A lower bound worked in full for thionylimide (HNSO) with S–O at 2.5 Å, (4e, 4o)

The model geometry is planar Cs, with these bond lengths in Å: N–S 1.52; S–O 1.47; N–H 1.03. Angles: O–S–N 120°, H–N–S 115°. Dihedral: H–N–S–O 0°. From there S–O is set to 2.5 Å, the pieces moving rigidly. H is the Coulomb Hamiltonian of 4 electrons in the 4 natural orbitals of a ¹A′ CASSCF/cc-pVDZ solution, with 14 inner orbitals (12 a′, 2 a″) kept full.

Orbitals (Cs labels; main atomic weights):
1 (a′): σ(S–O); O 2p 56%, S 3p 34%
2 (a″): mixed π; O 2p 53%, N 2p 34%
3 (a″): π*(N–S, S–O); O 2p 46%, N 2p 34%
4 (a′): σ*(S–O); S 3p 45%, O 2p 43%

With E_pq = Σ_σ a†_pσ a_qσ, and leaving out the constant energy of the nuclei and inner orbitals, H = Σ h_pq E_pq + ½ Σ (pq|rs)(E_pq E_rs − δ_qr E_ps). The integrals below, rounded to whole millihartrees (mEh), define this finite model, whose lower bounds say nothing about the continuum. Those not related to them by permutation symmetry are zero.
h₁₁ = −1558, h₂₂ = −1453, h₃₃ = −1393, h₄₄ = −1417, h₁₄ = 314, h₂₃ = −364
(11|11) = 433, (22|22) = 417, (33|33) = 408, (44|44) = 436, (11|22) = 376, (11|33) = 370, (11|44) = 429, (22|33) = 411, (22|44) = 375, (33|44) = 373
(12|12) = 15, (13|13) = 14, (14|14) = 203, (23|23) = 242, (24|24) = 14, (34|34) = 15
(11|14) = −113, (11|23) = 118, (12|13) = 8, (12|24) = −7, (12|34) = −14, (13|24) = −13, (13|34) = −6, (14|22) = −96, (14|23) = −178, (14|33) = −80, (14|44) = −91, (22|23) = 94, (23|33) = 75, (23|44) = 98, (24|34) = 6

Enclose its lowest singlet energy E by a trial state and a certificate short enough to check.

Energy bounds are rounded outwards (lower ones down, upper ones up), and floors on eigenvalues and the certificate's constant are rounded down. Gaps come from the printed energies.

The determinant Φ with occupations |2200⟩ has E₀ = 2h₁₁ + 2h₂₂ + (11|11) + (22|22) + 4(11|22) − 2(12|12) = −3698. These orthogonal functions have its spin:
E₃₂²Φ/2, with coupling to Φ (23|23) = 242, lies −2h₂₂ + 2h₃₃ − (22|22) + (33|33) − 4(11|22) + 4(11|33) + 2(12|12) − 2(13|13) = 89 above it
E₄₁²Φ/2, with coupling to Φ (14|14) = 203, lies −2h₁₁ + 2h₄₄ − (11|11) + (44|44) − 4(11|22) + 4(22|44) + 2(12|12) − 2(24|24) = 283 above it
E₃₁²E₄₂²Φ/4, with coupling to Φ 0
On Φ and these, H − E₀ has the lower triangle [0; 242, 89; 203, 0, 283; 0, 203, 242, 384]. The coefficients 1, −0.83, −0.52, 0.43 give E ≤ −3698 − 657.1269/2.1442 ≤ −4004.46. Full CI, which is numerically exact, gives E ≤ −4021.972, so the correlation energy E₀ − E is 323.972 mEh.

On 4 electrons, H is a sum over pairs of K = (h + h′)/3 + v, where h and h′ act on the pair's two electrons and v is their repulsion. A singlet has on average 3 singlet and 3 triplet pairs. Each costs at least K's lowest eigenvalue for its spin (the D condition). The normalized pair 11 has 2×(−1558)/3 + 433 = −605.7, and 12 has (−1558 − 1453)/3 + 376 ± 15. Here are K's blocks, as rounded lower triangles, each with a floor on its eigenvalues that was proved by exact elimination.
Singlet 11, 14, 22, 23, 33, 44: [−605.7; −11.8, −359.7; 15.0, −9.9, −551.7; 11.3, −27.0, −38.7, −295.7; 14.0, −8.5, 242.0, −65.5, −520.7; 203.0, 19.3, 14.0, 8.5, 15.0, −508.7] ≥ −779.4
Singlet 12, 13, 24, 34: [−612.7; 4.7, −599.7; 1.7, −192.0, −567.7; −191.0, 18.7, −17.3, −548.7] ≥ −780.7
Triplet 12, 13, 24, 34: [−642.7; −11.3, −627.7; −15.7, 164.0, −595.7; 165.0, −30.7, −29.3, −578.7] ≥ −781.8
Triplet 14, 23: [−765.7; −1.0, −779.7] ≥ −779.8
So E ≥ −3×780.7 − 3×781.8 = −4687.5, a gap of 205% of the correlation energy.

Holes give the Q condition. The full shell has the Fock elements F₁₁ = −1558 + 433 + 2×376 − 15 + 2×370 − 14 + 2×429 − 203 = 993, F₂₂ = −1453 + 417 + 2×376 − 15 + 2×411 − 242 + 2×375 − 14 = 1017, F₃₃ = −1393 + 408 + 2×370 − 14 + 2×411 − 242 + 2×373 − 15 = 1052, F₄₄ = −1417 + 436 + 2×429 − 203 + 2×375 − 14 + 2×373 − 15 = 1141, F₁₄ = −229 and F₂₃ = 223, and the energy tr(h + F) = −1618. Its 4 holes have −F for h and the same repulsion, and form 3 singlet and 3 triplet pairs.
Singlet 11, 14, 22, 23, 33, 44: [−229.0; −51.9, −79.3; 15.0, −9.9, −261.0; 11.3, −27.0, 27.8, −36.7; 14.0, −8.5, 242.0, 0.9, −293.3; 203.0, −20.7, 14.0, 8.5, 15.0, −324.7] ≥ −520.5
Singlet 12, 13, 24, 34: [−279.0; 51.7, −297.7; −26.7, −192.0, −330.3; −191.0, −9.7, 29.7, −343.0] ≥ −527.6
Triplet 12, 13, 24, 34: [−309.0; 35.7, −325.7; 12.7, 164.0, −358.3; 165.0, −2.3, 17.7, −373.0] ≥ −528.9
Triplet 14, 23: [−485.3; −1.0, −520.7] ≥ −520.8
So E ≥ −1618 − 3×527.6 − 3×528.9 = −4787.5, a gap of 236%.

Subtracting squares first does better. Let γ_pq = ⟨E_pq⟩ and Γ_pq,rs = Σ_στ ⟨a†_pσ a†_qτ a_sτ a_rσ⟩ = Γ_qp,sr = Γ_rs,pq in a real state, so that ⟨H⟩ = Σ h_pq γ_pq + ½ Σ (pr|qs) Γ_pq,rs. ‖B‖² is ⟨B†B⟩ summed over any spin components, and P†_pq = a†_p↑a†_q↓ + a†_q↑a†_p↓ (one term if p = q).
s₁ = ‖E₁₄ − 0.88E₂₃ − 0.79E₃₂ + 0.6E₄₁‖² = 0.36γ₁₁ + 0.6241γ₂₂ + 0.7744γ₃₃ + γ₄₄ + 1.36Γ₁₄,₄₁ + 1.3985Γ₂₃,₃₂ + 1.2Γ₁₁,₄₄ − 2.636Γ₁₂,₄₃ − 2.708Γ₁₃,₄₂ + 1.3904Γ₂₂,₃₃
s₂ = ‖P†₁₁ − 0.85P†₁₄ + 0.51P†₄₄ + 0.34P†₂₃‖² = 2.9363 − 1.7225γ₁₁ − 0.1156γ₂₂ − 0.1156γ₃₃ − 0.9826γ₄₄ + 2.567γ₁₄ + 0.5Γ₁₁,₁₁ + 0.7225Γ₁₄,₁₄ + 0.7225Γ₁₄,₄₁ + 0.1156Γ₂₃,₂₃ + 0.1156Γ₂₃,₃₂ + 0.13005Γ₄₄,₄₄ − 1.7Γ₁₁,₁₄ + 0.68Γ₁₁,₂₃ + 0.51Γ₁₁,₄₄ − 0.578Γ₁₄,₂₃ − 0.578Γ₁₄,₃₂ − 0.867Γ₁₄,₄₄ + 0.3468Γ₂₃,₄₄
s₃ = ‖P†₂₂ + 0.81P†₂₃ + 0.64P†₃₃ − 0.42P†₁₄‖² = 3.0746 − 0.1764γ₁₁ − 1.6561γ₂₂ − 1.0657γ₃₃ − 0.1764γ₄₄ − 2.6568γ₂₃ + 0.1764Γ₁₄,₁₄ + 0.1764Γ₁₄,₄₁ + 0.5Γ₂₂,₂₂ + 0.6561Γ₂₃,₂₃ + 0.6561Γ₂₃,₃₂ + 0.2048Γ₃₃,₃₃ − 0.84Γ₁₄,₂₂ − 0.6804Γ₁₄,₂₃ − 0.6804Γ₁₄,₃₂ − 0.5376Γ₁₄,₃₃ + 1.62Γ₂₂,₂₃ + 0.64Γ₂₂,₃₃ + 1.0368Γ₂₃,₃₃
s₄ = ‖E₂₃ + 0.82E₃₂ − 0.8E₄₄‖² = 0.6724γ₂₂ + γ₃₃ + 0.64γ₄₄ + 1.6724Γ₂₃,₃₂ + 0.64Γ₄₄,₄₄ + 1.64Γ₂₂,₃₃ − 2.912Γ₂₄,₃₄
s₅ = ‖E₁₄ + 0.53E₄₁ + 0.49E₃₃ − 0.36E₃₂‖² = 0.2809γ₁₁ + 0.1296γ₂₂ + 0.2401γ₃₃ + γ₄₄ − 0.3528γ₂₃ + 1.2809Γ₁₄,₄₁ + 0.1296Γ₂₃,₃₂ + 0.2401Γ₃₃,₃₃ + 1.06Γ₁₁,₄₄ − 0.72Γ₁₂,₄₃ − 0.3816Γ₁₃,₄₂ + 1.4994Γ₁₃,₄₃ − 0.3528Γ₂₃,₃₃

In ⟨H⟩ − 120.5s₁ − 38s₂ − 21.6s₃ − 9.7s₄ − 15s₅, these coefficients change:
constant: −2.9363×38 − 3.0746×21.6 ≥ −178
γ₁₁: −1558 − 0.36×120.5 + 1.7225×38 + 0.1764×21.6 − 0.2809×15 ≈ −1536.33
γ₂₂: −1453 − 0.6241×120.5 + 0.1156×38 + 1.6561×21.6 − 0.6724×9.7 − 0.1296×15 ≈ −1496.51
γ₃₃: −1393 − 0.7744×120.5 + 0.1156×38 + 1.0657×21.6 − 9.7 − 0.2401×15 ≈ −1472.2
γ₄₄: −1417 − 120.5 + 0.9826×38 + 0.1764×21.6 − 0.64×9.7 − 15 ≈ −1517.56
γ₁₄: 628 − 2.567×38 ≈ 530.45
γ₂₃: −728 + 2.6568×21.6 + 0.3528×15 ≈ −665.32
Γ₁₁,₁₁: 216.5 − 0.5×38 = 197.5
Γ₁₄,₁₄: 429 − 0.7225×38 − 0.1764×21.6 ≈ 397.73
Γ₁₄,₄₁: 203 − 1.36×120.5 − 0.7225×38 − 0.1764×21.6 − 1.2809×15 ≈ −11.36
Γ₂₂,₂₂: 208.5 − 0.5×21.6 = 197.7
Γ₂₃,₂₃: 411 − 0.1156×38 − 0.6561×21.6 ≈ 392.44
Γ₂₃,₃₂: 242 − 1.3985×120.5 − 0.1156×38 − 0.6561×21.6 − 1.6724×9.7 − 0.1296×15 ≈ 36.75
Γ₃₃,₃₃: 204 − 0.2048×21.6 − 0.2401×15 ≈ 195.97
Γ₄₄,₄₄: 218 − 0.13005×38 − 0.64×9.7 ≈ 206.85
Γ₁₁,₁₄: −226 + 1.7×38 = −161.4
Γ₁₁,₂₃: 16 − 0.68×38 = −9.84
Γ₁₁,₄₄: 203 − 1.2×120.5 − 0.51×38 − 1.06×15 = 23.12
Γ₁₂,₄₃: −356 + 2.636×120.5 + 0.72×15 ≈ −27.56
Γ₁₃,₄₂: −356 + 2.708×120.5 + 0.3816×15 ≈ −23.96
Γ₁₃,₄₃: −160 − 1.4994×15 ≈ −182.49
Γ₁₄,₂₂: −14 + 0.84×21.6 ≈ 4.14
Γ₁₄,₂₃: −28 + 0.578×38 + 0.6804×21.6 ≈ 8.66
Γ₁₄,₃₂: −26 + 0.578×38 + 0.6804×21.6 ≈ 10.66
Γ₁₄,₃₃: −12 + 0.5376×21.6 ≈ −0.39
Γ₁₄,₄₄: −182 + 0.867×38 ≈ −149.05
Γ₂₂,₂₃: 188 − 1.62×21.6 ≈ 153.01
Γ₂₂,₃₃: 242 − 1.3904×120.5 − 0.64×21.6 − 1.64×9.7 ≈ 44.72
Γ₂₃,₃₃: 150 − 1.0368×21.6 + 0.3528×15 ≈ 132.9
Γ₂₃,₄₄: 12 − 0.3468×38 ≈ −1.18
Γ₂₄,₃₄: 196 + 2.912×9.7 ≈ 224.25
Sharing each, unrounded, among its equal moments gives new integrals, and a new K.
Singlet 11, 14, 22, 23, 33, 44: [−629.22; 10.90, −631.59; 15.00, 2.93, −602.27; −6.96, 9.66, −48.62, −560.38; 14.00, −0.27, 44.72, −62.85, −589.52; 23.12, 19.63, 14.00, −0.83, 15.00, −598.01] ≥ −643.57
Singlet 12, 13, 24, 34: [−619.94; 15.11, −618.84; −14.59, −25.98, −615.69; −26.78, −8.84, 7.24, −608.59] ≥ −643.57
Triplet 12, 13, 24, 34: [−649.94; −0.89, −646.84; 0.59, −2.02, −643.69; 0.78, −3.16, −4.76, −638.59] ≥ −650.19
Triplet 14, 23: [−608.87; −1.00, −633.88] ≥ −633.93
So E ≥ −178 − 3×643.57 − 3×650.19 = −4059.28, a gap of 12%, and with the short trial state −4059.28 ≤ E ≤ −4004.46.

What each square buys, with the weights optimized afresh each time:
square | E ≥ with those up to it | E ≥ with all but it
s₁ | −4131.5 | −4680
s₂ | −4110.5 | −4116.9
s₃ | −4097.3 | −4101.5
s₄ | −4079.8 | −4082.3
s₅ | −4058.9 | −4079.8

A semidefinite program over all squares of aa, a†a† and a†a (DQG) certifies −4027.89 (a gap of 1.8%, in 0.04 s). Adding T1 and T2′, the sums of two squares of cubic operators whose three-electron terms cancel, gives −4022.893 (a gap of 0.28%, in 0.1 s).